Quantum bond vibrations in an acyclic C₁₁H₁₃⁺ skeleton

In a Su–Schrieffer–Heeger model without Coulomb terms, 10 π electrons in all, each of spin ½, move on 11 carbon atoms, bonded along 1–2–3–4–5–6–7, 3–11, 4–8–9, 8–10. The one-electron matrix h has −t on each of the 10 bonds, and each t is the coordinate of its own untruncated oscillator, with the potential (t − 1)²/κ and the quantum ω. In units of an unstrained bond's hopping, κ = 0.4 and ω = 0.1. Enclose the ground energy E, counted from the free oscillators' zero-point energy.

Bounds are rounded outwards (lower ones down, upper ones up), and both terms of a bond's energy are rounded so as to lower it. The tables' gaps come from the printed numbers.

At t = 1, det(x + h) = x(x² − 2)(x⁸ − 8x⁶ + 17x⁴ − 9x² + 1). The occupied Hückel levels are −2.212, −1.546, −1.414, −0.751, −0.389, which before rounding give −12.626. A Lewis structure that doubles 1–2, 3–11, 4–5, 6–7, 8–10, at t = 1.4, gives E ≤ −5·2.4 = −12.

At any geometry the electrons' energy is at least −tr|X| − μ, with X = h − μ, and tr|X| ≤ tr(A + XA⁻¹X)/2 for every matrix A > 0. That is quadratic in the t's, so H lies above a set of softened harmonic oscillators. For μ = 0 and a diagonal A, each atom adds −A/2. A bond gains −ct², with c the mean of 1/A on its two atoms, and its ground energy is −c/(1 − κc) + (ω/2)(√(1 − κc) − 1).
A = 1.8, as in McClelland's bound, gives E ≥ −11·0.9 − 10(0.7143 + 0.006) = −17.103. Better, take A = 1.3 on the five atoms with one bond, 1.8 on the three atoms with two bonds and 2.2 on the three atoms with three bonds:
two bonds of type 1–2: c = 155/234, 1 − κc = 86/117, energy −0.9012 − 0.0072
three bonds of type 1–3: c = 175/286, 1 − κc = 108/143, energy −0.8102 − 0.0066
one bond of type 2–2: c = 5/9, 1 − κc = 7/9, energy −0.7143 − 0.006
two bonds of type 2–3: c = 50/99, 1 − κc = 79/99, energy −0.633 − 0.0054
two bonds of type 3–3: c = 5/11, 1 − κc = 9/11, energy −0.5556 − 0.0048
So E ≥ −(5·1.3 + 3·1.8 + 3·2.2)/2 − 2·0.9084 − 3·0.8168 − 1·0.7203 − 2·0.6384 − 2·0.5604 = −16.6351.

From above, relaxing the bonds to t = 1 + κp, with p the bond order, moves the levels to −2.69, −1.96, −1.79, −1.06, −0.59, at an elastic cost of 1.787. From the unrounded levels, that determinant gives E ≤ −14.389, and mixing in states with one phonon and one electron–hole pair gives E ≤ −14.408 (10 ms). The unrounded levels' HOMO–LUMO gap goes from 0.389 to 0.589. The tables give upper minus lower bound relative to the upper bound's gain over Hückel, here 1.782. The choice A = |X|, with μ at the Fermi level, makes the inequality exact at one geometry. At the relaxed one its diagonal is 1.28, 1.69, 1.98, 1.85, 1.56, 1.73, 1.21, 2.06, 0.99, 0.99, 1.14. The first two rows are worked above, and each later bound is a separate certificate with a full matrix A.
A | E ≥ | gap
a number | −17.103 | 151%
by number of bonds | −16.6351 | 125%
|X| with every t ≈ 1.25 | −14.682 | 15%
|X| at the relaxed geometry | −14.508 | 5.6%
optimized (20 ms) | −14.504 | 5.4%

At the relaxed geometry the comparison potential touches the true one and is convex, so for classical nuclei that geometry is the global minimum (to 10⁻⁶ in energy). The optimized A leaves frequencies of 0.51, 0.69, 0.71, 0.76, 0.79, 0.80, 0.85, 0.88, 0.89, 0.90 times ω. Against the determinant it loses 0.115, 3.0% of that in the potential's minimum and 97.0% in zero-point energy, while the phonon admixture gains 0.019. Uncertified:
bonds | Hückel p | relaxed t | mean t in the lower bound
1–2 | 0.91 | 1.37 | 1.37
2–3 | 0.41 | 1.14 | 1.15
3–4 | 0.41 | 1.15 | 1.15
3–11 | 0.81 | 1.34 | 1.33
4–5 | 0.74 | 1.32 | 1.31
4–8 | 0.37 | 1.14 | 1.14
5–6 | 0.50 | 1.18 | 1.18
6–7 | 0.86 | 1.36 | 1.35
8–9, 8–10 | 0.65 | 1.27 | 1.26

one change | range of relaxed t | E ≥, relaxed A | E ≥, optimized A | E ≤ | gap
ω = 0.03 | as above | −14.425 | −14.425 | −14.394 | 1.8%
ω = 0.3 | as above | −14.744 | −14.716 | −14.442 | 15%
ω = 0.5 | as above | −14.981 | −14.913 | −14.470 | 24%
ω = 1 | as above | −15.572 | −15.368 | −14.528 | 44%
κ = 0.1 | 1.04 to 1.09 | −13.096 | −13.095 | −13.067 | 6.3%
κ = 0.2 | 1.07 to 1.18 | −13.565 | −13.564 | −13.512 | 5.9%
κ = 0.3 | 1.10 to 1.28 | −14.036 | −14.034 | −13.959 | 5.6%
κ = 1.2 | 1.33 to 2.15 | unstable | −18.324 | −18.080 | 4.5%
κ = 1.5 | 1.39 to 2.44 | unstable | −19.791 | −19.487 | 4.4%